Lowest level of a polyomino of 13 squares with free and repulsive walls

A B · · · ·
C D E F G H
I J K L M ·

In the union of these 13 unit squares, a particle has the energy ∫|∇ψ|² + ∮αψ², so that ∂ψ/∂n + αψ = 0 on the boundary. Here α = 0.5 along the right of H and the bottom of H; and α = 0 (free, or Neumann) on every other wall. Bound the lowest eigenvalue λ, in the continuum. Which shared edges matter most to the lower bound?

Bounds are rounded outwards (lower ones down, upper ones up). Gaps and losses come from the printed bounds.

A constant ψ gives λ ≤ (0.5×2)/13 = 1/13. Along a straight run of squares, the energy per unit probability is at least the lowest level of an interval with the same length and end coefficients.

direction | runs | length | α at the ends | level ≥
along x | AB | 2 | 0, 0 | 0
along x | CDEFGH | 6 | 0, 0.5 | 0.0394
along x | IJKLM | 5 | 0, 0 | 0
along y | ACI, BDJ | 3 | 0, 0 | 0
along y | EK, FL, GM | 2 | 0, 0 | 0
along y | H | 1 | 0, 0.5 | 0.4267

No square's two runs are cheaper than A's, so slicing gives only λ ≥ 0.

From above, try a piecewise bilinear ψ with these corner values:

20 20 20  ·  ·  ·  ·
20 20 19 16 13 10  7
20 19 18 16 14 10  5
20 19 18 16 14 13  ·

Summed over A to M, ∫|∇ψ|² = (0 + 4 + 4 + 12 + 40 + 40 + 76 + 106 + 6 + 6 + 24 + 24 + 60)/6 = 67 and ∫ψ² = (14400 + 14044 + 14044 + 13002 + 10732 + 7852 + 5008 + 2356 + 13692 + 12324 + 10416 + 8112 + 5880)/36 = 21977/6. The integral of ψ² is 284/3 where α = 0.5. So λ ≤ 686/21977 ≤ 0.03122.

Hersch's method gives each shared edge its own number p, and adds p∫ψ² over that edge to the energy on one side and −p∫ψ² on the other, which changes nothing in total. Each square then separates into intervals with these Robin coefficients at their ends (α at walls), and λ is at least the lowest square's level. The table gives each interval's two coefficients and its ground state, with rounded constants and coordinates measured within the square, and adds up the exact levels, each rounded down.

square | x ends: ground state | y ends: ground state | level ≥
A | (0, 0.017): cos(0.130x) | (0.011, 0): cos(0.105(1−y)) | 0.0169 + 0.0109 = 0.0278
B | (−0.017, 0): cosh(0.131(1−x)) | (0.045, 0): cos(0.211(1−y)) | −0.0171 + 0.0443 = 0.0272
C | (0, 0.028): cos(0.167x) | (0.011, −0.011): exp(0.011y) | 0.0277 − 0.0002 = 0.0275
D | (−0.028, 0.096): cos(0.253x + 0.11) | (0.009, −0.045): cosh(0.192y + 0.047) | 0.0638 − 0.0369 = 0.0269
E | (−0.096, 0.131): cos(0.149x + 0.57) | (0.005, 0): cos(0.0707(1−y)) | 0.0221 + 0.0049 = 0.0270
F | (−0.131, 0.205): cos(0.214x + 0.55) | (−0.019, 0): cosh(0.138(1−y)) | 0.0460 − 0.0192 = 0.0268
G | (−0.205, 0.591): cos(0.484x + 0.40) | (−0.194, 0): cosh(0.455(1−y)) | 0.2342 − 0.2073 = 0.0269
H | (−0.591, 0.5): cosh(0.631(1−x) + 1.1) | (0.5, 0): cos(0.653(1−y)) | −0.3983 + 0.4267 = 0.0284
I | (0, 0.039): cos(0.196x) | (0, −0.011): cosh(0.105y) | 0.0384 − 0.0111 = 0.0273
J | (−0.039, 0.079): cos(0.191x + 0.20) | (0, −0.009): cosh(0.0950y) | 0.0364 − 0.0091 = 0.0273
K | (−0.079, 0.121): cos(0.179x + 0.42) | (0, −0.005): cosh(0.0708y) | 0.0319 − 0.0051 = 0.0268
L | (−0.121, 0.147): sin(0.0902(1−x) + 0.55) | (0, 0.019): cos(0.137y) | 0.0081 + 0.0188 = 0.0269
M | (−0.147, 0): cosh(0.393(1−x)) | (0, 0.194): cos(0.427y) | −0.1545 + 0.1820 = 0.0275

Hence λ ≥ 0.0268, set by F and K. Subdividing tightens this. Each row below uses the optimal p on its grid for the lower bound, and Rayleigh–Ritz with piecewise biquadratic functions for the upper one. Graded parts grow as 1:3:5:… from both ends.

parts per side | numbers p | functions | lower | upper | gap/upper | time
1 | 17 | 71 | 0.0273 | 0.0291 | 6.2% | 8 ms
2 equal | 86 | 245 | 0.02808 | 0.02888 | 2.8% | 20 ms
4 graded | 380 | 905 | 0.02853 | 0.02875 | 0.77% | 50 ms
8 graded | 1592 | 3473 | 0.028669 | 0.028728 | 0.21% | 0.1 s
16 graded | 6512 | 13601 | 0.028708 | 0.028724 | 0.056% | 0.7 s

The undivided squares give 0.0273 with optimal p. Here one edge at a time is held at p = 0, a plain Neumann cut, and the others are re-optimized.

edge | size of its best p | λ ≥ | loss
G–H | 0.59 | 0 | 0.0273
F–G | 0.21 | 0.0225 | 0.0048
G–M | 0.19 | 0.0235 | 0.0038
E–F | 0.13 | 0.0244 | 0.0029
L–M | 0.15 | 0.0244 | 0.0029
K–L | 0.12 | 0.0247 | 0.0026
D–E | 0.10 | 0.0252 | 0.0021
J–K | 0.08 | 0.0259 | 0.0014
B–D | 0.04 | 0.0267 | 0.0006
I–J | 0.04 | 0.0269 | 0.0004
C–D | 0.03 | 0.0272 | 0.0001
A–B or F–L | 0.02 | 0.0272 | 0.0001
A–C or C–I | 0.01 | 0.0272 | 0.0001
D–J or E–K | 0.01 | 0.0273 | <0.0001